Chiral two-photon Rabi model with a Stark term and a Kerr term: second level of a sector

A doublet (σz = ±1, σ₊ = σ₋† = |↑⟩⟨↓|) couples to untruncated oscillators a and b. In units of a's quantum,
H = a†a + b†b + 0.25σz + 0.1σz a†a + 0.1a†²a² + 0.1(a²σ₊ + a†²σ₋) + 0.1(b†²σ₊ + b²σ₋).
Enclose the second-lowest eigenvalue E among the states that H connects to |0,1,↓⟩ (no quanta in a, one in b).

Bounds are rounded outwards (lower ones down, upper ones up). Gaps and percentage errors come from the printed numbers.

a²σ₊ annihilates |0,1,↓⟩, and b†²σ₊ and a†²σ₋ alternately generate |0,1,↓⟩, |0,3,↑⟩, |2,3,↓⟩, |2,5,↑⟩, |4,5,↓⟩, …. In this chain d(n) = ⟨n|H|n⟩ and β(n) = ⟨n−1|H|n⟩², counting sites from 0.
|2j,2j+1,↓⟩: d(2j) = 2j + (2j+1) − 0.25 − 0.1(2j) + 0.1(2j)(2j−1) = 0.4j² + 3.6j + 0.75, β(2j) = 0.01(2j)(2j−1).
|2j,2j+3,↑⟩: d(2j+1) = 2j + (2j+3) + 0.25 + 0.1(2j) + 0.1(2j)(2j−1) = 0.4j² + 4j + 3.25, β(2j+1) = 0.01(2j+3)(2j+2).
Thus d = 0.75, 3.25, 4.75, 7.65, 9.55, 12.85, 15.15, 18.85, … and β = 0, 0.06, 0.02, 0.2, 0.12, 0.42, 0.3, 0.72, ….

For any weight q > 0, a link can lower the energy by at most qψ(n)² + (β/q)ψ(n−1)², by a completed square. So H ≥ diag R, with R(n) = d(n) − q(n) − β(n+1)/q(n+1) and q(0) = 0. For the tail, q(2j) = 0.625(2j) and q(2j+1) = 0.625(2j+3) give
R(2j) = 0.4j² + 3.6j + 0.75 − 0.625(2j) − 0.016(2j+2) = 0.4j² + 2.318j + 0.718,
R(2j+1) = 0.4j² + 4j + 3.25 − 0.625(2j+3) − 0.016(2j+1) = 0.4j² + 2.718j + 1.359.
Beyond site 4, R(n) ≥ R(5) = 8.395 ≥ x = 3.259, so there the pivots of H − x, eliminated inwards by p(n) = d(n) − x − β(n+1)/p(n+1), are at least q(n). From q(5) = 4.375, rounding down:
p(4): 6.291 − 0.42/4.375 → 6.195
p(3): 4.391 − 0.12/6.195 → 4.371
p(2): 1.491 − 0.2/4.371 → 1.445
p(1): −0.009 − 0.02/1.445 → −0.023
p(0): −2.509 + 0.06/0.023 → 0.099
With one negative pivot, Sylvester's law of inertia allows at most one level below x, so E ≥ 3.259.

Cutting the chain after site 4 can only raise each level (Ritz). At x = 3.261, rounding up:
p(4): 6.289 → 6.289
p(3): 4.389 − 0.12/6.289 → 4.37
p(2): 1.489 − 0.2/4.37 → 1.444
p(1): −0.011 − 0.02/1.444 → −0.024
p(0): −2.511 + 0.06/0.024 → −0.011
Two are negative, so E < 3.261.

Likewise, with more digits and enough sites to converge, for levels 1 to 3:
level | uncoupled | lower | upper
1 | 0.75 | 0.7261 | 0.7262
2 | 3.25 | 3.2600 | 3.2601
3 | 4.75 | 4.6957 | 4.6958
Levels 2 and 3 stay at least 1.43 apart.

Levels 1 to 3 have the mean spacing D ≈ 1.98. Each row is a separate certificate, whose pivots keep more digits than the worked ones.
last site kept | lower (pivots) | upper (chain cut there) | gap/D | time
1 | 3.257 | 3.274 | 0.0086 | 4 ms
2 | 3.25988 | 3.26048 | 3.0e-4 | 4 ms
3 | 3.2600523 | 3.2600572 | 2.5e-6 | 4 ms
4 | 3.260055207 | 3.260055237 | 1.5e-8 | 4 ms

The uncertified eigenvector's largest weight is 98% on |0,3,↑⟩, with ⟨a†a⟩ ≈ 0.0190, ⟨b†b⟩ ≈ 2.98 and ⟨σz⟩ ≈ 0.962. Second-order perturbation theory about site 1 gives 3.25 + 0.06/2.5 − 0.02/1.5 ≈ 3.26067, which is too high by 0.031% of D.